A one-dimensional complex A₃B₃ with contact forces

The real line holds three bosons A of mass 2 and charge −1 and three bosons B of mass 3 and charge 1. H = Σpᵢ²/2mᵢ + Σgᵢⱼδ(xᵢ − xⱼ) over 15 pairs (ħ = 1), with the charges' products g(AA) = 1, g(AB) = −1 and g(BB) = 1. Is A₃B₃ stable, and where is the bottom E of its spectrum?

Decimal bounds, including those on the margin of stability, are rounded outwards (lower ones down, upper ones up). Percentages come from the printed bounds.

A pair of reduced mass μ has the cusp exp(−κ|x|), with κ = −μg: κ(AA) = −1 × 1 = −1, κ(AB) = 1 × 6/5 = 6/5 and κ(BB) = −1 × 3/2 = −3/2. So AB is bound at −½ × 6/5 × 1 = −3/5.

Hall–Post: the internal kinetic energy is the sum of the pairs' relative ones with weights (mᵢ + mⱼ)/15, and each weight divides that pair's energy. Dropping the AA and BB repulsion leaves E ≥ −9 × (3/5)/(1/3) = −81/5 = −16.2000.

Barta: E is at least the least Hψ/ψ of any positive ψ. The product ψ of the 15 cusps cancels every δ, and decays in each gap at the rate a = Σκ of the pairs spanning it. With vᵢ = −∂ᵢ ln ψ/mᵢ, the ten orderings up to reflection have
ordering | a | v | Hψ/ψ = −Σ½mv²
AAABBB | 8/5, 26/5, 54/5, 21/5, 3/5 | −4/5, −9/5, −14/5, 11/5, 6/5, 1/5 | −106/5
AABABB | 8/5, 26/5, 1, 21/5, 3/5 | −4/5, −9/5, 7/5, −8/5, 6/5, 1/5 | −58/5
AABBAB | 8/5, 26/5, 1, −1/5, 3/5 | −4/5, −9/5, 7/5, 2/5, −2/5, 1/5 | −182/25
AABBBA | 8/5, 26/5, 1, −1/5, 8/5 | −4/5, −9/5, 7/5, 2/5, −3/5, 4/5 | −206/25
ABAABB | 8/5, −1/5, 1, 21/5, 3/5 | −4/5, 3/5, −3/5, −8/5, 6/5, 1/5 | −158/25
ABABAB | 8/5, −1/5, 1, −1/5, 3/5 | −4/5, 3/5, −3/5, 2/5, −2/5, 1/5 | −2
ABABBA | 8/5, −1/5, 1, −1/5, 8/5 | −4/5, 3/5, −3/5, 2/5, −3/5, 4/5 | −74/25
ABBAAB | 8/5, −1/5, 1, −1/5, 3/5 | −4/5, 3/5, −2/5, 3/5, −2/5, 1/5 | −2
BAAABB | 3/5, −1/5, 1, 21/5, 3/5 | −1/5, 2/5, −3/5, −8/5, 6/5, 1/5 | −134/25
BAABAB | 3/5, −1/5, 1, −1/5, 3/5 | −1/5, 2/5, −3/5, 2/5, −2/5, 1/5 | −26/25
The least value, in AAABBB, proves E ≥ −106/5 = −21.2000. The rate between AB and A₂B₂ is −1/5, so ψ is not normalizable and is no trial state.

The v need not be a gradient. Squaring ∂ᵢ + mᵢvᵢ proves E ≥ −max Σ½mv² whenever the separation speeds of two neighbours, before and after their exchange, add up to at least −2g: −2 for AA, 2 for AB and −2 for BB. The optimum rounds to this, with v reversed and negated in mirror images.
ordering | v | Σ½mv²
AAABBB | 0, −0.34, −1.34, 1.06, 0.06, 0 | 3.602
AABABB | −0.29, −1.29, 0.09, −0.31, 1.08, 0.08 | 3.61565
AABBAB | −0.31, −1.31, 0.58, −0.42, 0.19, 0.8 | 3.5775
AABBBA | −0.14, −1.14, 0.86, 0, −0.56, 0.83 | 3.5879
ABAABB | −0.94, −0.34, 0.28, −0.72, 1.13, 0.13 | 3.5945
ABABAB | −1.24, −0.42, −0.31, 0.21, 0.36, 1.01 | 3.6242
ABABBA | −1.15, −0.26, −0.26, 0.74, −0.26, 1.09 | 3.6024
ABBAAB | −1, 0.25, −0.75, 0.73, −0.27, 0.84 | 3.6017
BAAABB | −0.56, 0.84, −0.14, −1.14, 0.86, 0 | 3.6046
BAABAB | −0.96, 0.22, −0.78, 0.22, 0.22, 0.97 | 3.57155
In AABBBA, for instance, AA has 2 × (−1) = −2, AB has 2 + 0 = 2 with ABABBA, BB has 2 × (−0.86) = −1.72, BB has 2 × (−0.56) = −1.12 and BA has 1.39 + 0.61 = 2 with AABBAB. Hence E ≥ −3.6242.

For an upper bound, let the rate in a gap depend freely on the two groups that it separates: a = 1.8 for A–A₂B₃, 1.9 for B–A₃B₂, 4.6 for A₂–AB₃, 1.6 for AB–A₂B₂, 4.7 for B₂–A₃B, 8.4 for A₃–B₃ and 2.6 for A₂B–AB₂.
ordering | probability, rounded to sum to 1 | v | Σ½mv² | contacts Σga
AAABBB | 0.0066 | −0.9, −1.4, −1.9, 37/30, 14/15, 19/30 | 10.57 | 1.8 + 4.6 − 8.4 + 4.7 + 1.9 = 4.6
AABABB | 0.0214 | −0.9, −1.4, 2/3, −1.05, 14/15, 19/30 | 6.448 | 1.8 − 4.6 − 2.6 − 4.7 + 1.9 = −8.2
AABBAB | 0.0628 | −0.9, −1.4, 2/3, 1/3, −0.15, 19/30 | 4.228 | 1.8 − 4.6 + 2.6 − 1.6 − 1.9 = −3.7
AABBBA | 0.0663 | −0.9, −1.4, 2/3, 1/3, −1/15, 0.9 | 4.420 | 1.8 − 4.6 + 2.6 + 1.6 − 1.8 = −0.4
ABAABB | 0.0615 | −0.9, 1/15, −0.5, −1.05, 14/15, 19/30 | 4.078 | −1.8 − 1.6 + 2.6 − 4.7 + 1.9 = −3.6
ABABAB | 0.1806 | −0.9, 1/15, −0.5, 1/3, −0.15, 19/30 | 1.858 | −1.8 − 1.6 − 2.6 − 1.6 − 1.9 = −9.5
ABABBA | 0.1907 | −0.9, 1/15, −0.5, 1/3, −1/15, 0.9 | 2.050 | −1.8 − 1.6 − 2.6 + 1.6 − 1.8 = −6.2
ABBAAB | 0.1806 | −0.9, 1/15, −1/3, 0.5, −0.15, 19/30 | 1.858 | −1.8 + 1.6 − 2.6 + 1.6 − 1.9 = −3.1
BAAABB | 0.0583 | −19/30, 0.15, −0.5, −1.05, 14/15, 19/30 | 3.885 | −1.9 + 1.6 + 2.6 − 4.7 + 1.9 = −0.5
BAABAB | 0.1712 | −19/30, 0.15, −0.5, 1/3, −0.15, 19/30 | 1.665 | −1.9 + 1.6 − 2.6 − 1.6 − 1.9 = −6.4
The unrounded entries give E ≤ −2.6173, and sums of 3, 8 and 24 such functions, which lack in–out correlation between identical particles, give −2.6363, −2.6768 and −2.6954 (1.3 s).

Against E ≤ −2.6954, relative gaps are 501% for Hall–Post, 687% for Barta and 33% for the unrounded v, whose bound is −3.5978 (40 ms). Dropping the AA repulsion lowers that to −5.649. Dropping the BB repulsion lowers that to −5.497. Uncertified, the optimum's multipliers (and the trial state) give probability 0.125 (0.184) to ABABBA, 0.113 (0.177) to ABBAAB and 0.090 (0.177) to ABABAB, the trial state's three likeliest orderings, while ⟨δ⟩ is 0.29 (0.44) for AA, 0.95 (0.89) for AB and 0.18 (0.43) for BB.

The same bound on the fragments gives thresholds of at least −2.6934 for A + A₂B₃, at least −2.5193 for AB + A₂B₂, at least −2.4598 for B + A₃B₂, at least −2.1479 for A₂B + AB₂, at least −1.5368 for A₂ + AB₃, at least −1.2521 for B₂ + A₃B and 0 for A₃ + B₃. So A₃B₃ is stable, by at least 0.0020, or about 0.074% of |E|.